The dipole polarizability of a confined Coulomb centre, in two dimensions

One particle moves in the 2D continuum with H = −½∇² + V and V = 6/(1 − r)² − 2/(r(1 − r)) for r < 1, with a hard wall at r = 1. The positive function ψ = (1 − r)⁴ solves Hψ = Eψ with E = 0, and so is the ground state. For W = r cos φ, bound α = 2⟨Wψ|(H − E)⁻¹|Wψ⟩/⟨ψ|ψ⟩ from both sides, using only averages in ψ. Bounds are rounded outwards. Widths are taken from the printed bounds; other table entries, intermediate steps and diagnostics use unrounded values.

As an exception, percentages come from the printed numbers.

The density ψ² has ⟨r⟩ = 2/11, ⟨r²⟩ = 1/22, ⟨r³⟩ = 2/143 and ⟨r⁴⟩ = 5/1001. With u = rψ′/ψ, ⟨u²⟩ = 12/7, ⟨u²r⟩ = 48/77 and ⟨u²r²⟩ = 20/77, and by parts ⟨2urᵏ⟩ = −(k + 2)⟨rᵏ⟩. The angular factor Y = cos φ has mean square 1/2, and −r²∇²Y = Y.

For a trial response Fψ, the energy above E is ½⟨|∇F|²⟩, so Hylleraas's principle reads α ≥ ⟨4FW − |∇F|²⟩. With F = f(r)Y this is (1/2)⟨4fr − f′² − f²/r²⟩. The best multiple of r gives Kirkwood's α ≥ (1/2)×(1/11)²/2 = 1/484 ≈ 0.002066. Adding r² gives the matrix [2, 6/11; 6/11, 5/22] and source v = (1/11, 4/143), so f = 17r/494 + 10r²/247 and α ≥ (1/2)×(301/70642) = 301/141284 ≈ 0.0021304.

From above, take any flow J that carries the induced charge, −∇·(ψ²J) = 2ψ²W. Then ⟨4FW − |∇F|²⟩ = ⟨|J|² − |J − ∇F|²⟩, so α ≤ ⟨|J|²⟩ (Thomson's principle), with no need for a gap. For J = aY r̂ + br∇Y, any a(r) fixes b = 2r² + ra′ + (1 + 2u)a, and α ≤ (1/2)⟨a² + b²⟩. A purely angular flow gives α ≤ 2⟨r⁴⟩ = 10/1001 ≈ 0.009991. For a = c, the bound is (1/2)[20/1001 − 2×(3/11)c + Bc²], with B = 4×(12/7) − 2 = 34/7. At c = 21/374 it is α ≤ 1747/748748 ≈ 0.002334. Two terms have B = [34/7, 108/77; 108/77, 83/154] and the source 3v, so a = 645/14326 + 276r/7163 and α ≤ 64067/28680652 ≈ 0.0022339.

With n terms on each side (powers 1, 2, 3, 4, … in f, and one lower in a):
n | ms | α ≥ | α ≤ | width/α
1 | 0.5 | 0.00206 | 0.00234 | 13%
2 | 1 | 0.00213 | 0.00224 | 5.1%
3 | 2 | 1301/608608 | 1301/608608 | 0

The bounds meet, so J = ∇F and α is exact. Kirkwood's value, 1/484, is 3.3% too low. Read backwards with the last row, Unsöld's α ≤ 2⟨W²⟩/Δ limits the gap Δ from E to this channel's spectrum to at most 21.27.